Delsarte–Yudin bounds for 42 particles on the sphere S³ with the harmonic contact repulsion max(0, 1 − r/1.7)²

N = 42 classical particles lie on the unit sphere in ℝ⁴, and r is the chord between two. The energy E sums max(0, 1 − r/1.7)² over all 861 pairs, and E₀ is its minimum. Particles may coincide.

Bounds are rounded outwards (lower ones down, upper ones up). Gaps and the slack on the trial come from the printed bounds, and shares of the slack are rounded so that they add up.

Write max(0, 1 − r/1.7)² as f(t), with t = x·y = 1 − r²/2. The zonal polynomials of S³ are P₁ = t, P₂ = (4t² − 1)/3, P₃ = 2t³ − t, P₄ = (16t⁴ − 12t² + 1)/5, P₅ = (16t⁵ − 16t³ + 3t)/3, … By the addition theorem, each structure factor S_k = 1 + (1/21) Σ_pairs P_k(t) is a sum of squares. For h = Σ c_k P_k,
E = 882 c₀ − 21 h(1) + Σ_pairs (f − h) + 21 Σ_(k≥1) c_k S_k,
so E₀ ≥ 882 c₀ − 21 h(1) if h ≤ f and c₁, c₂, … ≥ 0. Numerically f = 0.0925 + 0.227 P₁ + 0.219 P₂ + 0.120 P₃ + 0.0603 P₄ + 0.0465 P₅ + 0.0335 P₆ + 0.0224 P₇ + 0.0199 P₈ + … No coefficient with 1 ≤ k ≤ 20 is below −10⁻⁵.

Linear programs find h, and interval arithmetic proves h ≤ f. The dual optimum (uncertified) gives a particle w partners at each contact point t, and its first negative S_k shows the least degree worth trying next.
degree | t (w) with w ≥ 0.01 | f(t) | lower bound | next S_k ≤ −0.002 (k ≤ 20) | seconds
1 | −0.024 (41) | 0.025 | 21.5 | S₂ = −13 | 0.07
2 | −1 (8), 0.213 (33) | 0, 0.069 | 47.4 | S₃ = −13 | 0.06
3 | −0.663 (7), −0.398 (13.9), 0.458 (20.1) | 0, 0.0003, 0.15 | 63.36 | S₄ = −5.3 | 0.07
4 | −1 (2.7), −0.314 (21.9), 0.53 (16.3) | 0, 0.002, 0.185 | 64.24 | S₅ = −6.0 | 0.05
5 | −0.733 (9.2), −0.081 (19.5), 0.6 (12.3) | 0, 0.018, 0.225 | 65.240 | S₆ = −2.6 | 0.06
7 | −0.793 (6.4), −0.291 (14.2), 0.216 (11.6), 0.653 (8.7) | 0, 0.003, 0.069, 0.26 | 65.542 | S₈ = −0.13 | 0.06
9 | −1 (0.03), −0.791 (6.4), −0.293 (14.1), 0.211 (11.7), 0.652 (8.8) | 0, 0, 0.003, 0.068, 0.259 | 65.543 | S₁₁ = −1.7 | 0.07
12 | −1 (0.05), −0.782 (6.7), −0.286 (12.4), −0.035 (4.9), 0.321 (9.5), 0.671 (7.4) | 0, 0, 0.003, 0.024, 0.099, 0.273 | 65.5758 | S₁₈ = −0.14 | 0.08
20 | −1 (0.05), …, −0.064 (5), 0.172 (0.9), 0.324 (9.1), 0.671 (7.4) | 0, …, 0.02, 0.059, 0.1, 0.273 | 65.5765 | – | 0.1

The best of 300 descents has, numerically, 22 kinds of site, with t from −0.852 to 0.741. Its S_k start 4.0×10⁻⁵, 1.3×10⁻⁵, 0.00014, 0.0047, 0.024, 0.034, 3.1, 0.33. Its verified energy gives 65.5765 ≤ E₀ ≤ 65.6476. Random positions average 79.62, so the correlation energy (the amount that the upper bound saves) is 13.97. Relative to the correlation energy, the gap is 316% at degree 1, 131% at 2, 16% at 3, 10% at 4, 2.9% at 5, 0.76% at 7, 0.75% at 9, 0.51% at 12 and 0.51% at 20.

A short certificate is exactly
h = 0.09073 + 0.2208 P₁ + 0.2069 P₂ + 0.1015 P₃ + 0.0376 P₄ + 0.0212 P₅ + 0.0079 P₆ + 0.0003 P₈ + 0.0007 P₁₁ + 0.0007 P₁₂,
with h ≤ f proved on 22 subintervals. It has h(1) = 0.68833 against f(1) = 1, so E₀ ≥ 65.5689. Its slack on the trial is 0.0787. From unrounded values, the S_k supply 44.5% of that, including S₄ (4.7%), S₅ (13.7%), S₆ (7.2%), S₈ (2.7%), S₁₁ (3.6%) and S₁₂ (11.9%). The table shares out the rest, assigning the trial's pairs to the nearest local minimum of f − h.
t | P₁, P₂, P₃, P₄, P₅, P₆, P₈, P₁₁, P₁₂ | f | h | pairs | share of slack
−1 | −1, 1, −1, 1, −1, 1, 1, −1, 1 | 0 | −0.00007 | 0 | 0%
−0.786 | −0.786, 0.49, −0.185, −0.061, 0.204, −0.231, −0.051, −0.133, 0.086 | 0 | −0.00001 | 141 | 8.8%
−0.289 | −0.289, −0.222, 0.241, 0.022, −0.171, 0.069, −0.102, −0.032, −0.063 | 0.00308 | 0.00307 | 253 | 16.0%
−0.021 | −0.021, −0.333, 0.021, 0.199, −0.021, −0.141, 0.109, 0.021, 0.074 | 0.02541 | 0.02540 | 126 | 3.7%
0.318 | 0.318, −0.199, −0.254, −0.01, 0.164, 0.096, −0.114, 0.059, −0.039 | 0.09797 | 0.09797 | 172 | 4.3%
0.67 | 0.67, 0.265, −0.068, −0.233, −0.214, −0.08, 0.142, −0.065, −0.103 | 0.27260 | 0.27260 | 169 | 22.7%

The same h gives E₀ ≥ 0.045365N² − 0.344165N for every N.
N | lower | upper
40 | 58.8174 | 58.9039
41 | 62.1478 | 62.2345
42 | 65.5689 | 65.6476
43 | 69.0807 | 69.1536
44 | 72.6833 | 72.7589